Umbrella motion of the germyl radical

Let x measure the pyramidal distortion at Ge in the germyl radical (SMILES [GeH3]), as mass-weighted distance from planarity along a relaxed path, in units of 1 √u Å. In cm⁻¹, on the whole line,

H = −16.9 d²/dx² + V, V = −5092x² + 3749x⁴.

V was fitted to CCSD(T)/def2-TZVPP energies for |x| ≤ 1.0 (rms error 60 cm⁻¹); the rounded numbers define H. Bound the lowest even and odd levels, E₀ and E₁, and their difference δ. All claims are about this model, not about experiment.

Bounds, including derived ones and any figure marked "at most", are rounded outwards (lower ones down, upper ones up). Widths, ratios and the percentage come from the printed numbers.

V has minima of −1729.0 at x = ±0.824, with harmonic quantum 829.7. A tangent to V as a function of x² is an oscillator that lies under it:

V ≈ −1735.1 + 8.8894x² + 3749(x² − 0.6803)².

Dropping the last term gives E₀ ≥ −1723, from −1735.1 + √(16.9·8.8894). That falls short of the best upper bound below by 99% of the zero-point energy, 401.3. The tangent at x² = 0.69 gives E₁ ≥ −1674, from −1784.9 + 3√(16.9·81.62).

Bazley and Fox keep part of what was dropped: R² ≥ RPR for any projector P. For that take

V = −12146.76 + 8404.4x² + 3749(x² − 1.8)².

Its oscillator has states |n⟩ at −12146.76 + 376.874(2n + 1), and R = x² − 1.8 has ⟨n|R|n⟩ = 0.02242(2n + 1) − 1.8 and ⟨n + 2|R|n⟩ = 0.02242√((n + 1)(n + 2)). The rest of V is 3749R². With P on the first N states of a given parity, only finitely many levels move. For N = 1, R|0⟩ = −1.778|0⟩ + 0.03171|2⟩, so the even block is

[76.2, −211.3; −211.3, −10258.6],

with lowest eigenvalue at least −10263; the first unmoved even level is −8755. The smaller of the two bounds E₀, and is still below the tangent bound. Upper ends in the table are Ritz values in the same N + 1 states.

N | E₀ | E₁ | δ | width/final δ | time
1 | [−10263, −188] | [−9511, −268] | [−9323, 9995] | 190000 | 6 ms
2 | [−8759, −496] | [−8008, −650] | [−7512, 8109] | 150000 | 6 ms
4 | [−5764, −1063] | [−5019, −1153] | [−3956, 4611] | 83000 | 7 ms
6 | [−2813, −1299] | [−2098, −1315] | [−799, 1498] | 22000 | 9 ms
8 | [−1327.99, −1327.48] | [−1328.00, −1327.54] | [−0.52, 0.45] | 9.4 | 9 ms
10 | [−1327.698, −1327.656] | [−1327.5625, −1327.5555] | [0.093, 0.143] | 0.48 | 10 ms
12 | [−1327.65985, −1327.65955] | [−1327.55655, −1327.55642] | [0.10300, 0.10343] | 0.0042 | 10 ms
14 | [−1327.6595682, −1327.6595669] | [−1327.5564335, −1327.5564322] | [0.1031334, 0.1031360] | 2.5×10⁻⁵ | 10 ms

The two brackets separate at N = 10. At N = 6 the lower bound on E₀ is off by at most 1500 and the upper one by at most 29. The last row also gives E₂ in [−593.81194, −593.81193] and E₃ in [−585.34280, −585.34278]. Since E₀ < V(0) = 0, the ground state of the germyl radical dips at planarity; the higher eigenvalues of the last row's matrices show that exactly 5 levels lie below the barrier. The splitting is 3.0918 to 3.0920 GHz. E₃ − E₂ is 82 times δ. The semiclassical estimate 829.7·exp(−7.787)/√(eπ) = 0.118, with the barrier integral at the harmonic level, is 1.14 times δ.

With the same V and other masses, and R chosen afresh for each:

change | kinetic coefficient | N | E₀ | δ | lower end/0.1031334
D for H throughout | 8.78 | 18 | [−1436.83, −1436.82] | [0.0012181, 0.0012183] | 0.0118
T for H throughout | 6.07 | 21 | [−1485.07, −1485.06] | [4.9405×10⁻⁵, 4.9406×10⁻⁵] | 0.000479

Gaps and ratios use the printed bounds unless stated. Intermediate decimals and uncertified values are each rounded from full precision. The final bounds are the row N = 14, and the worked block is the row N = 1.